Freezing one spin at a time: a lower bound for a seven-site cluster with nine bonds in the Hubbard model

The seven sites have one orbital each, and the nine bonds are 1–2–3–4–5–6, 1–7, 2–7, 3–6 and 3–7. The Hamiltonian is H = −t Σ hᵢⱼ + U Σ nᵢ↑nᵢ↓, where hᵢⱼ = Σσ (c†ᵢσ cⱼσ + h.c.) hops along a bond. Here t = 1 and U = 1, so energies are in units of t.

We bound E₀, the lowest energy of this finite lattice model with four electrons, from below using only 7×7 matrices.

Bounds are rounded outwards (lower ones down, upper ones up), unless marked “about”. Gaps and percentages come from the printed numbers.

The one-electron levels are −2.800, −1.629, 0 (twice), 1, 1.157 and 2.272, so four free electrons close a shell below a gap of 1.629. Minimizing the one-body part and the interaction separately gives about −8.86. From above, the best determinant found gives −8.2821 and a Lanczos vector of spin 0 over 441 determinants gives E₀ ≤ −8.3444, a correlation energy of 0.0623.

Every multiplet has a state with two electrons of each spin. Write H = H↑ + H↓, where H↑ has the up spins' one-body terms and half of the interaction. The down electrons don't move in H↑ (a Falicov–Kimball model), so its minimum is found by freezing them on two sites, raising those by 0.5, and filling the lowest two levels. H↓ has the same minimum. There are 21 patterns, in 12 symmetry classes, and all were bounded in interval arithmetic in <0.01 s. These are the lowest eight and the highest two. A bond is cut if just one of its ends holds a frozen electron.

frozen on | equivalent patterns | bonds cut | moving electrons there | energy ≥
{1, 4} | 2 | 4 | 0.37 | −4.2148
{4, 6} | 1 | 4 | 0.44 | −4.1941
{1, 3} | 1 | 6 | 0.44 | −4.1842
{3, 4} | 2 | 4 | 0.43 | −4.1842
{2, 4} | 4 | 5 | 0.44 | −4.1801
{4, 5} | 2 | 2 | 0.43 | −4.1795
{1, 5} | 1 | 4 | 0.45 | −4.1776
{1, 2} | 2 | 3 | 0.47 | −4.1723
{3, 5} | 1 | 6 | 0.52 | −4.1453
{2, 7} | 1 | 4 | 0.57 | −4.1305

With {1, 4} frozen, the filled levels are −2.721 and −1.494, and the next is 0.145. Before rounding, the filled levels add up to the table's first energy, so E₀ ≥ 2×(−4.2148) = −8.4296. That closes 83% of the distance from −8.86 to the upper bound and leaves 137% of the correlation energy.

Nothing yet makes the frozen and the moving electrons share one density, as the two spins do at Sᶻ = 0 in any multiplet. Adding Σ wᵢ(nᵢ↑ − nᵢ↓) to H↑ and subtracting it from H↓ leaves H unchanged, and keeps the halves mirror images. A moving electron now pays wᵢ and a frozen one −wᵢ. The table gives mean densities per spin and site for the pattern above, each rounded on its own, and tuned values of w, with w₁ = 0.

equivalent sites | frozen | moving | trial state | w
1 | 1 | 0.19 | 0.25 | 0
2, 7 | 0 | 0.33 | 0.31 | 0.03
3 | 0 | 0.31 | 0.30 | 0.03
4, 6 | 1/2 | 0.24 | 0.26 | 0
5 | 0 | 0.35 | 0.31 | 0.03

lowest patterns now | bonds cut | filled levels' sum ≥ | Σw over the pattern | energy ≥
{3, 4} | 4 | −4.1467 | 0.03 | −4.1767
{1, 3} | 6 | −4.1457 | 0.03 | −4.1757
{1, 4} | 4 | −4.1751 | 0 | −4.1751
{2, 5} | 5 | −4.1136 | 0.06 | −4.1736
{4, 5} | 2 | −4.1432 | 0.03 | −4.1732
{2, 4} | 5 | −4.1426 | 0.03 | −4.1726

So E₀ ≥ 2×(−4.1767) = −8.3534, and the gap shrinks by 89%, to 14% of the correlation energy. For other U and electron numbers N the same steps give:

U | N | a lowest pattern at w = 0 | bonds cut | E₀ ≥ | with tuned w | E₀ ≤ (determinant)
−4 | 4 | {2, 5} | 5 | −12.712 | −12.582 | −11.464
0.5 | 4 | {1, 4} | 4 | −8.629 | −8.596 | −8.570
2 | 4 | {1, 4} | 4 | −8.112 | −7.958 | −7.706
4 | 4 | {1, 4} | 4 | −7.692 | −7.402 | −6.581
8 | 4 | {1, 4} | 4 | −7.261 | −6.800 | −5.120
16 | 4 | {4, 5} | 2 | −6.970 | −6.378 | −4.435
1 | 2 | {5} | 2 | −5.575 | −5.431 | −5.405
1 | 6 | {2, 4, 6} | 7 | −8.104 | −8.078 | −7.774
1 | 8 | {1, 2, 3, 7} | 2 | −7.069 | −6.489 | −6.377
1 | 10 | {1, 2, 3, 4, 5} | 5 | −3.562 | −3.469 | −3.354